Which of P, Q, G, T1 and T2 are needed: the valence electrons of BeAl at 4.00 Å

BeAl, with its nuclei 4.00 Å apart along z. We keep 5 electrons in 8 localized ROHF/cc-pVDZ orbitals of the doublet, and freeze the other 12. Filled in the mean field: 1 = s(Al), 2 = s(Be). Half filled: 3 = px(Al). Empty: 4 = py(Al), 5 = pz(Al), 6 = py(Be), 7 = px(Be), 8 = pz(Be).

H = Σ h_pq E_pq + ½ Σ (pq|rs)(E_pq E_rs − δ_qr E_ps), where E_pq = a_p†a_q + b_p†b_q, and a and b annihilate up and down electrons. Our bounds are for this finite model, defined by these rounded integrals, with h_pq = h_qp, (pq|rs) = (qp|rs) = (rs|pq) and all others zero. Repulsion integrals under 2 were replaced by their mean field. All energies are in millihartree.
h11 = −1280, h22 = −1054, h33 = −998, h44 = −1021, h55 = −1038, h66 = −897, h77 = −897, h88 = −919, h12 = −16, h15 = 57, h18 = 11, h25 = 16, h28 = −75, h37 = 2, h46 = −10, h58 = 22
(11|11) = 349, (11|22) = 133, (11|33) = 298, (11|44) = 315, (11|55) = 317, (11|66) = 128, (11|77) = 129, (11|88) = 137, (22|22) = 342, (22|33) = 128, (22|44) = 128, (22|55) = 143, (22|66) = 341, (22|77) = 340, (22|88) = 344, (33|33) = 285, (33|44) = 265, (33|55) = 266, (33|66) = 123, (33|77) = 126, (33|88) = 131, (44|44) = 312, (44|55) = 279, (44|66) = 124, (44|77) = 124, (44|88) = 131, (55|55) = 316, (55|66) = 137, (55|77) = 138, (55|88) = 147, (66|66) = 366, (66|77) = 326, (66|88) = 331, (77|77) = 364, (77|88) = 329, (88|88) = 373
(13|13) = 62, (14|14) = 68, (15|15) = 69, (18|18) = 2, (25|25) = 6, (26|26) = 73, (27|27) = 72, (28|28) = 74, (34|34) = 17, (35|35) = 17, (37|37) = 3, (45|45) = 18, (56|56) = 2, (57|57) = 2, (58|58) = 2, (67|67) = 19, (68|68) = 20, (78|78) = 19
(11|15) = −2, (11|18) = −16, (11|25) = −18, (11|28) = 25, (11|37) = −15, (11|46) = −2, (11|58) = 4, (22|15) = −26, (22|18) = 10, (22|25) = 25, (22|28) = 4, (22|37) = 14, (22|58) = 4, (33|15) = −3, (33|18) = −12, (33|25) = −14, (33|28) = 22, (33|37) = −14, (33|58) = 3, (44|15) = −2, (44|18) = −14, (44|25) = −15, (44|28) = 22, (44|37) = −12, (44|58) = 3, (55|12) = 2, (55|18) = −11, (55|25) = −17, (55|28) = 27, (55|37) = −11, (55|58) = 4, (66|15) = −24, (66|18) = 10, (66|25) = 26, (66|28) = 2, (66|37) = 13, (66|46) = −2, (66|58) = 4, (77|15) = −24, (77|18) = 10, (77|25) = 26, (77|28) = 2, (77|37) = 15, (77|46) = −2, (77|58) = 4, (88|15) = −28, (88|18) = 12, (88|25) = 23, (88|37) = 13, (88|58) = 4
(12|15) = −7, (12|28) = 5, (13|17) = −6, (13|27) = 5, (13|38) = −4, (13|78) = 3, (14|26) = 6, (14|48) = −5, (14|68) = 2, (15|28) = −9, (15|37) = −3, (15|46) = −2, (17|27) = −2, (18|25) = 2, (18|37) = 2, (23|27) = 5, (23|35) = −2, (24|45) = −2, (25|28) = −2, (25|37) = 3, (26|45) = −3, (26|56) = 10, (27|35) = −2, (27|38) = 2, (27|57) = 10, (28|46) = 2, (28|58) = 5, (34|47) = −2, (38|78) = 2

We want the energy E of the lowest doublet to within 5. In which order should the standard conditions be added, and which make others redundant? The variational 2-RDM (two-electron reduced density matrix) lower bound, or bootstrap, is a semidefinite program. Its unknowns are the one- and two-body moments (expectation values), and it minimizes ⟨H⟩ under conditions that the true state meets. The moments that it finds, the minimizer, need not be those of any state. They can be taken real, and averaged over spin rotations and the changes of orbitals' signs that leave H unchanged. For an open shell, averaging over rotations makes the program smaller but the bound weaker. They obey the sum rules ⟨N⟩ = 5, ⟨E_pq N⟩ = 5⟨E_pq⟩ and ⟨S²⟩ = ¾. The usual conditions are ⟨O†O⟩ ≥ 0 for every O that removes two electrons (the P condition), adds two (Q) or moves one (G), and each splits into a singlet and a triplet block by the spin of O. We start with Q alone. We leave aside doublet T2, which is by far the largest block. At each step we try several further conditions, and keep the cheapest that meets the target, or else the cheapest that gains at least half as much as the best.

For orbital 1, say, α1 = a1†a1, β1 = b1†b1, α1′ = 1 − α1, n1 = E11, m1 = 2 − n1, q1 = n1 − 1, S1 is its spin, and z1, s1 and d1 project on zero, single and double occupation. A configuration lists the number of electrons in each orbital. The upper bound comes from a truncated configuration-interaction (CI) trial state, here multireference CISD (up to two electrons moved from 22100000, 20100200 or 20100002), at −3713.818. Its main configurations, with their weights rounded down, are 22100000 87.0%, 20100200 3.1%, 20100002 3.1%, 20100020 2.6%, 02120000 1.6%, 02102000 1.6%. We build several such states with the help of full CI, which is affordable here, and pick one with a small error. Full CI also guides the search, by showing how much is left to gain. Numbers are computed in floating point unless they are called proved. Proved bounds are rounded outwards. Unproved energies and gains can be off by 1 in their last digit, as we round them so that they add up. Working uses the printed numbers, an expectation value given without working uses the unrounded moments, and a 0 may be a small number rounded.

Step 1. Q alone gives −8297.452, which leaves a gap of 4583.634. We show a few of the moments, rounded, in units of 10⁻³. We mostly pick ones that differ a lot from the trial state's, or that a test below depends on.
moment | meaning | trial state | minimizer
d8 | pz(Be) doubly occupied | 33 | −2979
n5 | electrons in pz(Al) | 38 | −2082
n4n6 | electrons in py(Al) times electrons in py(Be) | 3 | 8463
n5n8 | electrons in pz(Al) times electrons in pz(Be) | 4 | 23240
S4·S6 | spin correlation of py(Al) and py(Be) | 0 | −2487
E51 | an electron from s(Al) to pz(Al) | −2 | −1049
E82 | an electron from s(Be) to pz(Be) | −11 | 1236
Against the trial state, the minimizer changes the terms of H that move no electrons by −3792.43. Among the others, it saves most on moving an electron from s(Be) to pz(Be) (−352.64), then an electron from s(Al) to pz(Al) (−261.73), then an electron from s(Be) to pz(Al) (−115.30).

To find the numbered tests, we scan thousands of simple inequalities at the minimizer, and pick a few that it breaks, favouring short ones with a large estimated gain.

(1) This tests the spins and occupations of pz(Al) and pz(Be) with the G operators u = a8†a5 and v = b8†b5.
⟨u†u⟩ = ⟨α5α8′⟩ = ⟨½ n5 − ¼ n5n8 − ⅓ S5·S8⟩ = ½(−2082) − ¼(23240) − ⅓(−596) ≈ −6652, which is already impossible
⟨v†v⟩ = ⟨β5β8′⟩ = ⟨½ n5 − ¼ n5n8 − ⅓ S5·S8⟩ = ½(−2082) − ¼(23240) − ⅓(−596) ≈ −6652, which is already impossible
⟨u†v⟩ = ⟨a5†b8†b5a8⟩ = ⟨−⅔ S5·S8⟩ = −⅔(−596) ≈ 397
For O = u − v, ⟨O†O⟩ = −6652 + (−6652) − 2(397) = −14098, which is impossible. The trial state gives 35.

(2) This tests a diagonal element of P on pz(Be), with u = a8b8.
⟨u†u⟩ = ⟨α8β8⟩ = ⟨d8⟩ = −2979, which is impossible. The trial state gives 33.

Erdahl's T1 condition is ⟨O†O + OO†⟩ ≥ 0 for any sum O of products of three annihilators. The three-body terms cancel. T2 is like T1, but for products of a creator followed by two annihilators. Doublet or quartet limits O to that spin.
A condition's cost is its number of Lagrange multipliers: one for an equation or inequality, and r(r + 1)/2 for each spin block with r rows, which makes 6304 for P, Q and G. Its least eigenvalue is that of its matrix at the current minimizer, in the moments' units, with a row for each distinct product of operators. Its gain is the rise in the bound when we add it and solve again.
condition | cost | least eigenvalue | gain
singlet P | 666 | −3400 | 1982.274
triplet P | 406 | −1588 | 2309.116
singlet G | 2080 | −19796 | 4463.769
triplet G | 2080 | −9053 | 2451.411
doublet T1 | 14196 | −3783 | 3713.733
quartet T1 | 1596 | −1682 | 2232.821
quartet T2 | 25200 | −9055 | 4218.746
We keep triplet P, and the gap falls to 2274.518.

Step 2.
moment | meaning | trial state | minimizer
d8 | pz(Be) doubly occupied | 33 | −2343
m1n4 | holes in s(Al) times electrons in py(Al) | 73 | 1998
S3·S7 | spin correlation of px(Al) and px(Be) | 0 | −2171
S4·S6 | spin correlation of py(Al) and py(Be) | 0 | −3195
E82 | an electron from s(Be) to pz(Be) | −11 | 882

(3) This tests a diagonal element of T1 on s(Al), px(Al) and py(Al), with u = a1b3a4, writing (u,v) for ⟨u†v + vu†⟩.
(u,u) = ⟨α1β3α4 + α1′β3′α4′⟩ = ⟨¼ m1 + ¼ n4 − ¼ m1q3 − ¼ m1n4 + ¼ q3n4 − ⅓ S1·S3 + ⅓ S1·S4 − ⅓ S3·S4⟩ = ¼(1001) + ¼(999) − ¼(998) − ¼(1998) + ¼(−1000) − ⅓(1) + ⅓(0) − ⅓(0) ≈ −499, which is impossible. The trial state gives 9.1.

(4) An orbital that is empty or doubly occupied acts as a spin ½ (Anderson's pseudospin), which adding a pair flips. W = ¼[(n5 − 1)(n8 − 1) + (E58² + E85²)] is a product of the pseudospins of pz(Al) and pz(Be). It is ¼ or −¾ if neither is singly occupied, and otherwise 0. So W ≤ ¼(1 − s8).
⟨¼(1 − s8) − W⟩ = ⟨¼ n5 + ½ d8 − ¼ n5n8 − ½ E85²⟩ = ¼(921) + ½(−2343) − ¼(3477) − ½(−12) = −1804.5, which is impossible. The trial state gives 23.6.

condition | cost | least eigenvalue | gain
singlet P | 666 | −2811 | 1898.408
singlet G | 2080 | −4717 | 2175.111
triplet G | 2080 | −2827 | 981.013
doublet T1 | 14196 | −1240 | 1663.096
quartet T1 | 1596 | −500 | 236.070
quartet T2 | 25200 | −2961 | 1936.054
The last addition has cut the gain of quartet T1 from 2232.821 to 236.070. We keep singlet P, and the gap falls to 376.110.

Step 3.
moment | meaning | trial state | minimizer
z2 | s(Be) empty | 93 | 8
m1m2 | holes in s(Al) times holes in s(Be) | 12 | 2587
m2n8 | holes in s(Be) times electrons in pz(Be) | 133 | 1192
S1·S2 | spin correlation of s(Al) and s(Be) | 0 | −648
E51E82 | electrons from s(Al) to pz(Al) and from s(Be) to pz(Be) | 43 | 1999

(5) This tests a diagonal element of T2 on s(Al) and s(Be), with u = b1†a2b2.
(u,u) = ⟨β1′α2β2 + β1α2′β2′⟩ = ⟨½ m1 + z2 − ½ m1m2⟩ = ½(363) + 8 − ½(2587) = −1104, which is impossible. The trial state gives 124.

(6) This tests a diagonal element of T1 on s(Be) and pz(Be), with u = a2b2a8.
(u,u) = ⟨α2β2α8 + α2′β2′α8′⟩ = ⟨½ n8 + z2 − ½ m2n8⟩ = ½(603) + 8 − ½(1192) = −286.5, which is impossible. The trial state gives 60.

condition | cost | least eigenvalue | gain
singlet G | 2080 | −1150 | 337.415
triplet G | 2080 | −806 | 68.230
doublet T1 | 14196 | −306 | 160.489
quartet T1 | 1596 | −180 | 58.419
quartet T2 | 25200 | −874 | 215.820
We keep singlet G, and the gap falls to 38.695.

Step 4.
moment | meaning | trial state | minimizer
m1 | holes in s(Al) | 73 | 129
q3 | excess electrons in px(Al) | 0 | −451
s3 | px(Al) singly occupied | 999 | 468
z1 | s(Al) empty | 36 | 229
E31² | a pair from s(Al) to px(Al) | 0 | −422
Against the trial state, the minimizer changes the terms of H that move no electrons by +41.05. Among the others, it saves most on moving a pair from s(Al) to px(Al) (−26.15), then a pair from s(Al) to pz(Al) (−15.86), then a pair from s(Al) to py(Al) (−14.56).

(7) This tests the spins and occupations of s(Al) with the G operators u = α1 and v = β1.
⟨u†u⟩ = ⟨α1⟩ = ⟨1 − ½ m1⟩ = 1000 − ½(129) = 935.5
⟨v†v⟩ = ⟨β1⟩ = ⟨1 − ½ m1⟩ = 1000 − ½(129) = 935.5
⟨u†v⟩ = ⟨1 − α1′ − β1′ + α1′β1′⟩ = ⟨1 − m1 + z1⟩ = 1000 − 129 + 229 = 1100
For O = u − v, ⟨O†O⟩ = 935.5 + 935.5 − 2(1100) = −329, which is impossible. The trial state gives 1.5.

(8) X = m1 − q3 − n4 − n5, or 3 less the electrons in s(Al), px(Al), py(Al) and pz(Al), takes integer values, so X² ≥ X.
⟨X⟩ = ⟨m1 − q3 − n4 − n5⟩ = 129 − (−451) − 240 − 188 = 152
⟨X²⟩ = ⟨1 + m1 + n4 + n5 + 2 z1 − s3 + 2 d4 + 2 d5 − 2 m1q3 − 2 m1n4 − 2 m1n5 + 2 q3n4 + 2 q3n5 + 2 n4n5⟩ = 1000 + 129 + 240 + 188 + 2(229) − 468 + 2(51) + 2(56) − 2(125) − 2(256) − 2(252) + 2(−196) + 2(−115) + 2(86) = 45
⟨½X(X − 1)⟩ = ½(45) − ½(152) = −53.5, which is impossible. The trial state gives 1.7.

condition | cost | least eigenvalue | gain
triplet G | 2080 | −173 | 26.703
doublet T1 | 14196 | −64 | 18.928
quartet T1 | 1596 | −52 | 10.546
quartet T2 | 25200 | −182 | 29.495
We keep triplet G, and the gap falls to 11.992.

Step 5. The unit is now 10⁻⁴.
moment | meaning | trial state | minimizer
q3 | excess electrons in px(Al) | −2 | −2690
s3 | px(Al) singly occupied | 9989 | 7226
z1 | s(Al) empty | 358 | 678
q3n4 | excess electrons in px(Al) times electrons in py(Al) | 0 | −1218
E31² | a pair from s(Al) to px(Al) | 0 | −1189

(9) X = β1′ + β3 − α1′ takes integer values, so X(X − 1) ≥ 0.
⟨½X(X − 1)⟩ = ⟨α1′ − α1′β1′ − α1′β3 + β1′β3⟩ = 696 − 678 − 380 + 236 = −126, which is impossible. The trial state gives 7.3.

(10) This tests the spins and occupations of s(Al), px(Al) and py(Al) with the T1 operators u = a1b3a4 and v = b1a3a4.
(u,u) = ⟨α1β3α4 + α1′β3′α4′⟩ = ⟨¼ m1 + ¼ n4 − ¼ m1q3 − ¼ m1n4 + ¼ q3n4 − ⅓ S1·S3 + ⅓ S1·S4 − ⅓ S3·S4⟩ = ¼(1391) + ¼(1470) − ¼(−160) − ¼(1462) + ¼(−1218) − ⅓(217) + ⅓(65) − ⅓(61) = 14.25
(v,v) = ⟨β1α3α4 + β1′α3′α4′⟩ = ⟨¼ m1 + ¼ n4 − ¼ m1q3 − ¼ m1n4 + ¼ q3n4 − ⅓ S1·S3 − ⅓ S1·S4 + ⅓ S3·S4⟩ = ¼(1391) + ¼(1470) − ¼(−160) − ¼(1462) + ¼(−1218) − ⅓(217) − ⅓(65) + ⅓(61) ≈ 11.6
(u,v) = ⟨−a1†b3†b1a3⟩ = ⟨⅔ S1·S3⟩ = ⅔(217) ≈ 145
For O = u − v, (O,O) = 14.25 + 11.6 − 2(145) ≈ −264, which is impossible. The trial state gives 183.

condition | cost | least eigenvalue | gain
doublet T1 | 14196 | −215 | 2.013
quartet T1 | 1596 | 53 | 0.000
quartet T2 | 25200 | −182 | 2.857
We keep doublet T1, and the gap falls to 9.979.

We stop here, at our limit of five steps.

The bound falls short of the target.

T2′ extends T2 by letting each of its two squares add its own single annihilators, on any of the same orbitals, to O.
We are left with singlet Q, triplet Q, triplet P, singlet P, singlet G, triplet G and doublet T1, which cost 20500 and leave 9.979. For comparison, P, Q and G leave 11.992, and all nine blocks leave 7.487. Adding all of T2′ to those, at a cost of 164856, would leave 1.932.

For the member of the multiplet with Sz = S, which S₊ annihilates, instead of the average over rotations, P, Q and G alone would cost 18200 and leave an energy gap of 5.804.

For the conditions that we kept, the Lagrange multipliers write H as a constant plus terms with nonnegative expectation values (a sum-of-squares certificate, too long to print). Rounding them and the trial state, checking in exact arithmetic and rounding the result outwards proves −3723.798 ≤ E ≤ −3713.818.
Evaluating the certificate in the trial state shows where the remaining gap is, rounded so as to add up: 1.444 in singlet Q, 0.413 in triplet P, 1.480 in singlet P, 3.589 in singlet G, 0.807 in triplet G and 2.246 in doublet T1. The other condition has under 0.001. Full CI gives −3714.842, so 1.024 of the gap is the trial state's own error.